Density-matrix bounds for PbN as its bond stretches, (7e, 7o)

The bond length is set to r = 1.8, 2.1, 2.5, 3, 3.6, 4.2 and 5.2 Å. At each point H is the Coulomb Hamiltonian of 7 electrons in the 7 natural orbitals of a ²B₂ CASSCF/def2-SVP (core potential on Pb) solution, with 11 inner orbitals (6 a₁, 1 a₂, 2 b₁, 2 b₂) kept full. This finite model is defined by its integrals in double precision, and its lower bounds say nothing about the continuum.

Orbitals at 2.1 Å (C2v labels; main atomic weights):
1 (a₁): Pb 6sσ
2 (a₁): σ; N 2p 63%, Pb 6p 31%
3 (b₁): π; N 2p 61%, Pb 6p 38%
4 (b₂): π; N 2p 87%, Pb 6p 12%
5 (b₁): π*; Pb 6p 60%, N 2p 39%
6 (a₁): σ*; Pb 6p 54%, N 2p 25%
7 (b₂): π*; Pb 6p 80%, N 2p 13%

E(r) is H's lowest doublet eigenvalue, in millihartree (mEh) from −246.089 hartree. The correlation energy will mean its depth below Φ, the high-spin determinant of these orbitals with most weight in that state. How do the lower bounds hold up along this path, and what do they prove about its shape?

Energy bounds are rounded outwards (lower ones down, upper ones up). The gaps and percentages that follow come from the printed numbers, and are rounded up where marked ≤.

⟨H⟩ is linear in the one- and two-electron density matrices (the moments), so its minimum under conditions that every state obeys is a lower bound, here certified in interval arithmetic. The minimizing moments are called the optimum. With annihilators a, occupations n = a†a and their total N, ⟨B†B⟩ ≥ 0 for any linear combination B of monomials aa (D), a†a† (Q) or a†a (G). For aaa (T1) or a†aa (T2), the three-electron terms cancel in ⟨B†B + BB†⟩ ≥ 0. With S_z = S = 1/2, the sum rules are ⟨X(N↑ − 4)⟩ = ⟨X(N↓ − 3)⟩ = ⟨XS₊⟩ = 0 for X = 1 or a†a.

Full CI gives the trial state Ψ (²B₂), which is numerically exact, so the gaps below are the lower bounds' own slack.
r | natural occupations | weight of Φ | correlation energy | E ≤
1.8 Å | 1.99 1.96 1.90 0.98 0.10 0.04 0.03 | 0.91 | 97.9 | −75.460
2.1 Å | 1.98 1.93 1.80 0.98 0.20 0.07 0.04 | 0.84 | 124 | −123.810
2.5 Å | 1.98 1.84 1.51 0.99 0.49 0.16 0.03 | 0.62 | 171 | −108.332
3 Å | 1.98 1.56 1.21 1.00 0.79 0.44 0.02 | 0.35 | 251 | −90.390
3.6 Å | 1.98 1.28 1.07 1.00 0.93 0.72 0.02 | 0.21 | 338 | −85.142
4.2 Å | 1.98 1.14 1.03 1.00 0.97 0.86 0.02 | 0.16 | 398 | −84.085
5.2 Å | 1.98 1.04 1.01 1.00 0.99 0.96 0.02 | 0.13 | 455 | −83.675
At 3 Å, 3.6 Å, 4.2 Å and 5.2 Å, Φ is a poor reference. It may lie well above the Hartree–Fock determinant, which would make the relative gaps there look smaller.

Lower bounds, with each gap as a share of the correlation energy:
r | DQ | DQG | DQG+T1 | DQG+T1+T2
1.8 Å | −835 (776%) | −90.86 (16%) | −81.98 (6.7%) | −76.140 (0.69%)
2.1 Å | −1090 (779%) | −141.59 (14%) | −132.12 (6.7%) | −125.119 (1.1%)
2.5 Å | −1333 (716%) | −124.06 (9.2%) | −116.07 (4.5%) | −110.012 (0.98%)
3 Å | −1529 (573%) | −99.76 (3.7%) | −93.56 (1.3%) | −91.098 (0.28%)
3.6 Å | −1676 (471%) | −89.72 (1.4%) | −85.688 (0.16%) | −85.248 (0.031%)
4.2 Å | −1786 (428%) | −86.64 (0.64%) | −84.165 (0.020%) | −84.098 (0.0033%)
5.2 Å | −1923 (404%) | −85.550 (0.41%) | −83.680 (0.0011%) | −83.676 (≤ 0.00022%)
mean seconds | 0.1 | 0.2 | 0.4 | 2.8

Next is the DQG optimum, uncertified. An eigenvalue is the least value of a condition's mean square over B with coefficients of norm 1 (– if above −10⁻⁵). At 1.8 Å and 2.1 Å another doublet is so close that the optimum may resemble a mixture of states.
r | DQG gap | largest difference from Ψ's occupations | T1 eigenvalue | T2 eigenvalue | gap closed by T1
1.8 Å | 15.40 | 0.30 | −0.019 | −0.031 | 58%
2.1 Å | 17.78 | 0.19 | −0.023 | −0.034 | 53%
2.5 Å | 15.728 | 0.032 | −0.023 | −0.032 | 51%
3 Å | 9.37 | 0.031 | −0.032 | −0.051 | 66%
3.6 Å | 4.578 | 0.048 | −0.042 | −0.077 | 88%
4.2 Å | 2.555 | 0.029 | −0.060 | −0.094 | 97%
5.2 Å | 1.875 | 0.0091 | −0.052 | −0.084 | 99.7%

At 2.1 Å, where the DQG gap is largest in mEh, Ψ has the leading weights |2221000⟩ 0.836, |2201200⟩ 0.061, |2211100⟩ 0.029 (digits are occupations of that point's natural orbitals, in order). The DQG optimum violates T1, for example on orbitals 4 [π] and 7 [π*]. For B = a₇↑a₄↓a₄↑ (braces are anticommutators), {B†, B} = n₄↑n₄↓n₇↑ + (1−n₄↑)(1−n₄↓)(1−n₇↑) = 1 − n₄↑ − n₄↓ − n₇↑ + n₄↑n₄↓ + n₄↑n₇↑ + n₄↓n₇↑ has the mean 0.004 in Ψ, but −0.013 in that optimum. Alone, this inequality gives E ≥ −141.43, closing 0.9% of the gap.

That optimum also violates T2, for example on orbitals 3, 4 [π] and 7 [π*]. For B = a†₃↓a₇↑a₄↑, {B†, B} = (1−n₃↓)n₄↑n₇↑ + n₃↓(1−n₄↑)(1−n₇↑) = n₃↓ − n₃↓n₄↑ − n₃↓n₇↑ + n₄↑n₇↑ has the mean 0.004 in Ψ, but −0.010 in that optimum. Alone, this inequality gives E ≥ −141.54, closing 0.3% of the gap.

At 5.2 Å, Ψ has the leading weights |2111110⟩ 0.164, |2221000⟩ 0.133, |2201200⟩ 0.130. The DQG optimum violates T1, for example on orbitals 2 [σ], 3 [π] and 5 [π*]. Take B₁ = a₅↓a₃↑a₂↓ and B₂ = a₅↑a₃↓a₂↓.
rounded mean of | Ψ | DQG
{B₁†, B₁} = n₂↓n₃↑n₅↓ + (1−n₂↓)(1−n₃↑)(1−n₅↓) = 1 − n₂↓ − n₃↑ − n₅↓ + n₂↓n₃↑ + n₂↓n₅↓ + n₃↑n₅↓ | 0.056 | 0.162
{B₂†, B₂} = n₂↓n₃↓n₅↑ + (1−n₂↓)(1−n₃↓)(1−n₅↑) | 0.055 | 0.003
{B₁†, B₂} = [n₂↓ + (1−n₂↓)]a†₃↑a†₅↓a₅↑a₃↓ = a†₃↑a†₅↓a₅↑a₃↓ | 0.056 | 0.083
For B = B₁ − 2B₂, the last column gives ⟨B†B + BB†⟩ = 0.162 + 4×0.003 − 4×0.083 = −0.158, against 0.052 in Ψ. Alone, this 2×2 block gives E ≥ −85.547, closing 0.2% of the gap.

One point's lower bound and another's upper bound enclose E(5.2 Å) − E(2.1 Å), which the trial energies put at 40.135.
conditions | at least | at most | width over that
DQG | −85.550 − (−123.810) = 38.26 | −83.675 − (−141.59) = 57.915 | 49%
DQG+T1 | −83.680 − (−123.810) = 40.13 | −83.675 − (−132.12) = 48.445 | 21%
DQG+T1+T2 | −83.676 − (−123.810) = 40.134 | −83.675 − (−125.119) = 41.444 | 3.3%
DQG+T1 proves that 2.1 Å is the lowest of these points in this orbital space, whereas DQG cannot rule out 2.5 Å.